Ranking nine arrangements of LiH₂³⁺ at R = 1.25 bohr

Two electrons move in the continuum around fixed charges Z = 3, 1 and 1. In atomic units Ĥ is the sum of h = −∇²/2 − ΣZ/r for each electron and the Coulomb energies among the electrons and among the centres. With R = 1.25, the shapes are:
(a) H(1) is a distance R from Li and H(2) is 3R/2 from it, at an angle of 60° (Cs)
(b) Li is a distance R from H(1) and H(2) is 3R/2 from it, at an angle of 60° (Cs)
(c) H(1) is a distance R from H(2) and Li is 3R/2 from it, at an angle of 90° (Cs)
(d) H(1) is a distance R from Li and H(2) is 3R/2 from it, at an angle of 90° (Cs)
(e) Li is a distance R from H(1) and H(2) is 3R/2 from it, at an angle of 90° (Cs)
(f) H(1) is a distance R from H(2) and Li is 3R/2 from it, at an angle of 120° (Cs)
(g) H(1) is a distance R from Li and H(2) is 3R/2 from it, at an angle of 120° (Cs)
(h) Li is a distance R from H(1) and H(2) is 3R/2 from it, at an angle of 120° (Cs)
(i) Li, H(1) and H(2) form an equilateral triangle of side R (C2v, in the yz plane)
How are their lowest singlets and triplets ordered?

Bounds are rounded outwards (lower ones down, upper ones up). Widths come from the printed bounds.

Each shape's own Coulomb energy, and certified bounds on its lowest one-electron levels, are:

shape | centres' energy | lower bounds on the levels of h
(a) | 3/1.25 + 1/1.654 + 3/1.875 ≈ 4.605 | 1a′ −5.855, 2a′ −2.957, 3a′ −2.459
(b) | 3/1.25 + 3/1.6536 + 1/1.875 ≈ 4.748 | 1a′ −5.926, 2a′ −2.891, 3a′ −2.600
(c) | 1/1.25 + 3/1.875 + 3/2.2535 ≈ 3.731 | 1a′ −5.487, 2a′ −2.875, 3a′ −2.122
(d) | 3/1.25 + 3/1.875 + 1/2.253 ≈ 4.444 | 1a′ −5.849, 2a′ −2.757, 3a′ −2.542
(e) | 3/1.25 + 1/1.875 + 3/2.253 ≈ 4.265 | 1a′ −5.763, 2a′ −2.846, 3a′ −2.336
(f) | 1/1.25 + 3/1.875 + 3/2.724 ≈ 3.501 | 1a′ −5.413, 2a′ −2.780, 3a′ −2.013
(g) | 3/1.25 + 3/1.875 + 1/2.724 ≈ 4.367 | 1a′ −5.847, 2a′ −2.677, 3a′ −2.512
(h) | 3/1.25 + 1/1.875 + 3/2.724 ≈ 4.035 | 1a′ −5.686, 2a′ −2.806, 3a′ −2.171
(i) | 1/1.25 + 2·3/1.25 = 5.6 | 1a₁ −6.138, 2a₁ −3.216, 1b₂ −2.649

The electrons' repulsion is positive, so filling those levels gives a lower bound, called bare. Bazley's bound restores part of the repulsion, by the Cauchy–Schwarz inequality 1/r₁₂ ≥ (Q r₁₂ Q)⁻¹ on a set Q of orbital pairs. Correlated Gaussians give the upper bound. If that lies below Bazley's bound ρ on the next level of the same symmetry (or a later one, if several are treated together), their residual, weighted by the inverse kinetic energy, gives a third lower bound (Temple and Lehmann). The lowest singlet has no node and so is totally symmetric, while for other spins the lower bounds are taken over every symmetry and Gaussians are tried in the likeliest. The leading configurations' weights are uncertified. Energies below include the centres' own, unrounded. Each enclosure's width is divided by the difference between the table's highest and lowest upper bounds, and braces group overlapping enclosures.

singlet | lowest found | bare | Bazley | best enclosure | width
(a) | ¹A′ (1a′)² 96% | −7.106 | −5.541 | [−5.4027549, −5.4027368] | 0.0028%
(b) | ¹A′ (1a′)² 96% | −7.105 | −5.506 | [−5.3943147, −5.3943019] | 0.0020%
(c) | ¹A′ (1a′)² 96% | −7.243 | −5.670 | [−5.5307823, −5.5307706] | 0.0018%
(d) | ¹A′ (1a′)² 96% | −7.255 | −5.655 | [−5.5428728, −5.5428623] | 0.0016%
(e) | ¹A′ (1a′)² 96% | −7.262 | −5.688 | [−5.5559042, −5.5558931] | 0.0017%
(f) | ¹A′ (1a′)² 96% | −7.325 | −5.765 | [−5.6017282, −5.6016769] | 0.0079%
(g) | ¹A′ (1a′)² 96% | −7.327 | −5.721 | [−5.60533037, −5.60532092] | 0.0015%
(h) | ¹A′ (1a′)² 96% | −7.338 | −5.770 | [−5.63258864, −5.63258016] | 0.0013%
(i) | ¹A₁ (1a₁)² 96% | −6.676 | −5.105 | [−4.98086870, −4.98086312] | 0.00086%

So (h) < (g) < (f) < (e) < (d) < (c) < (a) < (b) < (i), with (h) the lowest of these by at least 0.02724979. Of 36 comparisons with the upper bounds, the bare bounds settle 0, Bazley's 19 and the best 36. Without the centres' energy the order is (i) < (b) < (a) < (d) < (g) < (e) < (h) < (c) < (f).

triplet | lowest found | bare | Bazley | best enclosure | width
(a) | ³A′ 1a′ 2a′ 97% | −4.208 | −3.524 | [−3.511402, −3.510927] | 0.041%
(b) | ³A′ 1a′ 2a′ 96% | −4.070 | −3.367 | [−3.35585, −3.35483] | 0.088%
(c) | ³A′ 1a′ 2a′ 98% | −4.631 | −4.076 | [−4.062796, −4.062652] | 0.012%
(d) | ³A′ 1a′ 2a′ 93% | −4.163 | −3.465 | [−3.45540, −3.45418] | 0.11%
(e) | ³A′ 1a′ 2a′ 96% | −4.345 | −3.671 | [−3.660367, −3.659980] | 0.033%
(f) | ³A′ 1a′ 2a′ 97% | −4.692 | −4.171 | [−4.149523, −4.149410] | 0.0097%
(g) | ³A′ 1a′ 2a′ 97% | −4.157 | −3.432 | [−3.42283, −3.41746] | 0.46%
(h) | ³A′ 1a′ 2a′ 95% | −4.458 | −3.794 | [−3.784492, −3.784196] | 0.026%
(i) | ³A₁ 1a₁ 2a₁ 98% | −3.754 | −3.004 | [−2.9901177, −2.9900659] | 0.0045%

So (f) < (c) < (h) < (e) < (a) < (d) < (g) < (b) < (i), with (f) the lowest of these by at least 0.086614. Of 36 comparisons with the upper bounds, the bare bounds settle 4, Bazley's 36 and the best 36. Without the centres' energy the order is (i) < (a) < (b) < (e) < (d) < (h) < (c) < (g) < (f).